10 to 70 fermions held together by a Yukawa potential

N identical fermions move in the three-dimensional continuum at zero total momentum, with H = Σpᵢ²/2m + Σv(rᵢⱼ) over all pairs and v(r) = −exp(−0.2r)/r. Units are ħ = m = 1. They have two spin states. Bound the bottom E of the spectrum when these hold 5 + 5, 7 + 6 or 35 + 35 particles.

Bounds are rounded outwards (lower ones down, upper ones up), with each boson energy in the summary rounded up. Gaps come from the printed numbers.

Pairs. At zero total momentum H is the sum over pairs of ap² + v with a = 2/N (Hall–Post), so an even pair is above that operator's lowest even level, and an odd pair above its lowest odd one (0 if there is none). Even pairs outnumber odd ones by at most Σ(column − row) over the Young diagram whose columns are the spin populations.
Stars. H is also half the sum, over each choice of a central particle, of the others moving independently around it in ap² + v with a = 1/(N − 1) (Lévy-Leblond). They must fill its levels by Pauli's rule. Let Fₙ be the sum of the lowest n states; labels such as 1p count the levels within a partial wave. A spin state with n particles then contributes [(N − n)Fₙ + nFₙ₋₁]/2.
Upper bounds come from determinants of oscillator orbitals, the lowest being exp(−r²/2s), filled in the order x, y, z, xx, xy, xz, yy, …. With Q quanta, their internal kinetic energy is (Q + (3/2)(N − 1))/2s, and their potential energy is a sum of Talmi integrals Iₖ, the means of v in the densities r²ᵏ exp(−r²/2s). As v is concave in r², any tangent α + λr² lies above it, and that solvable problem bounds E from the same side (envelope theory).

N = 5 + 5. At a = 1/5 the even and odd levels are at least −1.062 and −0.148. The diagram gives −15, so at least 30 of the 45 pairs are odd, and E ≥ 15 × (−1.062) + 30 × (−0.148) ≥ −20.37. At a = 1/9 the lowest states are at or above −2.057 (1s), −0.387 (2s) and −0.384 (1p ×3), so E ≥ 5 F₅ + 5 F₄ = 5 × (−3.596) + 5 × (−3.212) ≥ −34.04. The determinant has Q = 10 and ⟨H⟩ = 11.75/s + (689/64)I₀ + (429/16)I₁ + (23/32)I₂ + (81/16)I₃ + (105/64)I₄. At s = 0.943, I₀, I₁, … ≈ −0.6492, −0.3835, −0.2801, −0.2225, −0.1851, so ⟨H⟩ ≈ 12.46 − 18.90 and E ≤ −6.44. The tangent at r = 3.14 has α ≈ −0.3083 and λ ≈ 0.01403, so E ≤ 45α + 23.5√(20λ) ≤ −1.42.

N = 7 + 6. At a = 2/13 the even and odd levels are at least −1.434 and −0.235. The diagram gives −30, so at least 54 of the 78 pairs are odd, and E ≥ 24 × (−1.434) + 54 × (−0.235) ≥ −47.2. At a = 1/12 the lowest states are at or above −2.805 (1s), −0.569 (2s), −0.566 (1p ×3), −0.173 (3s) and −0.170 (2p ×3), so E ≥ 3 F₇ + 7 F₆ + 3 F₅ = 3 × (−5.415) + 7 × (−5.245) + 3 × (−5.072) ≥ −68.2. The determinant has Q = 16 and ⟨H⟩ = 17/s + (995/64)I₀ + (721/16)I₁ − (95/32)I₂ + (265/16)I₃ + (243/64)I₄. At s = 0.704, I₀, I₁, … ≈ −0.7751, −0.4654, −0.3442, −0.2763, −0.2319, so ⟨H⟩ ≈ 24.15 − 37.46 and E ≤ −13.3. The tangent at r = 2.77 has α ≈ −0.3686 and λ ≈ 0.02101, so E ≤ 78α + 34√(26λ) ≤ −3.6.

N = 35 + 35. At a = 1/35 the even and odd levels are at least −8.552 and −1.994. The diagram gives −1155, so at least 1785 of the 2415 pairs are odd, and E ≥ 630 × (−8.552) + 1785 × (−1.994) ≥ −8948. At a = 1/69 the lowest states are at or above −17.051 (1s), −4.116 (2s, 1p ×3), −1.725 (3s), −1.724 (2p ×3), −1.723 (1d ×5), −0.892 (4s), −0.891 (3p ×3), −0.890 (2d ×5), −0.889 (1f ×7), −0.511 (5s), −0.510 (4p ×3) and −0.509 (3d ×5), so E ≥ 35 F₃₅ + 35 F₃₄ = 35 × (−65.815) + 35 × (−65.306) ≥ −4590. The determinant has Q = 210 and ⟨H⟩ = 156.75/s + ⟨V⟩. At s = 0.0924, ⟨H⟩ ≈ 1696.4 − 2986.0 and E ≤ −1289. The tangent at r = 1.21 has α ≈ −1.0517 and λ ≈ 0.27519, so E ≤ 2415α + 313.5√(140λ) ≤ −593.

Summary. The first bound puts every pair in the even level. The gap is between the best lower bound and the upper one, relative to the size of the lower bound.
N | no Pauli rule | parity | stars | upper bound | gap
5 + 5 | −47.79 | −20.37 | −34.04 | −6.44 | 68% (parity)
7 + 6 | −111.9 | −47.2 | −68.2 | −13.3 | 72% (parity)
35 + 35 | −20654 | −8948 | −4590 | −1289 | 72% (stars)
Subtracting the energy of a Gaussian state of as many bosons proves that antisymmetry costs at least −20.37 + 39.26 = 18.89 for N = 10, −47.2 + 92.6 = 45.4 for N = 13 and −4590 + 17457 = 12867 for N = 70.